Two-mode Rabi model with a Kerr term: can a converged truncation be trusted?

A doublet (σz = ±1, σ₊ = σ₋† = |↑⟩⟨↓|) couples to untruncated oscillators a and b. In units of a's quantum,
H = a†a + b†b + 10σz + 0.0005a†²a² + 1.2(ab + a†b†)(σ₊ + σ₋).
Among the states that H connects to |0,2,↓⟩ (no quanta in a, two in b), the lowest level seems to settle when a few are kept. Is that plateau the sector's ground energy?

Bounds are rounded outwards (lower ones down, upper ones up). Gaps and percentages come from the printed numbers.

abσ₊ annihilates |0,2,↓⟩, and a†b†σ₊ and a†b†σ₋ alternately generate |0,2,↓⟩, |1,3,↑⟩, |2,4,↓⟩, |3,5,↑⟩, |4,6,↓⟩, …. In this chain d(n) = ⟨n|H|n⟩ and β(n) = ⟨n−1|H|n⟩², counting sites from 0.
|2j,2j+2,↓⟩: d(2j) = 2j + (2j+2) − 10 + 0.0005(2j)(2j−1) = 0.002j² + 3.999j − 8, β(2j) = 1.44(2j+2)(2j).
|2j+1,2j+3,↑⟩: d(2j+1) = (2j+1) + (2j+3) + 10 + 0.0005(2j+1)(2j) = 0.002j² + 4.001j + 14, β(2j+1) = 1.44(2j+3)(2j+1).
Thus d = −8, 14, −3.999, 18.003, 0.006, 22.01, 4.015, 26.021, … and β = 0, 4.32, 11.52, 21.6, 34.56, 50.4, 69.12, 90.72, ….

Cut after sites 1, 2, 3, 4, 6 and 8, the chain gives the upper bounds −8.19464, −8.22161, −8.22920, −8.23115, −8.23204 and −8.23216.

Further along, a flat wave of alternating sign has about this energy:
n | (d(n) + d(n+1))/2 | β(n+1) | β(n+2) | mean d minus both √β
2 | 7.002 | 21.6 | 34.56 | −3.52
4 | 11.008 | 50.4 | 69.12 | −4.41
10 | 23.05 | 205.92 | 241.92 | −6.85
20 | 43.2 | 695.52 | 760.32 | −10.7
40 | 83.8 | 2538.72 | 2661.12 | −18.2
100 | 208 | 14980.32 | 15275.52 | −38.0
200 | 423 | 58756.32 | 59339.52 | −63.0
400 | 883 | 232708.32 | 233867.52 | −83.0
1000 | 2503 | 1445764.32 | 1448651.52 | 97.0

For any weight q > 0, a link can lower the energy by at most qψ(n)² + (β/q)ψ(n−1)², by a completed square. So H ≥ diag R, with R(n) = d(n) − q(n) − β(n+1)/q(n+1) and q(0) = 0. The weights q(2j) = 1.2(2j+2) and q(2j+1) = 1.2(2j+3) give, for n ≥ 1,
R(2j) = 0.002j² + 3.999j − 8 − 1.2(2j+2) − 1.2(2j+1) = 0.002j² − 0.801j − 11.6,
R(2j+1) = 0.002j² + 4.001j + 14 − 1.2(2j+3) − 1.2(2j+2) = 0.002j² − 0.799j + 8.
So the lowest energy is E ≥ R(400) = −91.8.

Now keep up to 545 sites exact. Positive Schur pivots on those sites prove each lower bound. With S = d(0) − E ≈ 73.4:
last site kept | lower (pivots) | upper (chain cut there) | gap/S | time
68 | −91.8 (tail) | −22.3 | 0.95 | 10 ms
132 | −91.8 (tail) | −40.9 | 0.69 | 10 ms
219 | −91.8 (tail) | −60.7 | 0.42 | 20 ms
319 | −91.8 (tail) | −75.1 | 0.23 | 30 ms
428 | −91.4 (tail) | −81.0 | 0.14 | 30 ms
544 | −81.358679992 | −81.358679967 | 3.4e-10 | 40 ms
(tail): set by the least R further out.

So the plateau is misleading: E lies at least 73.12 below −8.23216. The last trial state peaks on site 400, |400,402,↓⟩, with ⟨a†a⟩ ≈ 400, ⟨b†b⟩ ≈ 402 and ⟨σz⟩ ≈ −0.010, where the chain cut after site 8 has ⟨a†a⟩ ≈ 0.0455, ⟨b†b⟩ ≈ 2.05 and ⟨σz⟩ ≈ −0.974 (uncertified). The first bound is short by 14% of S.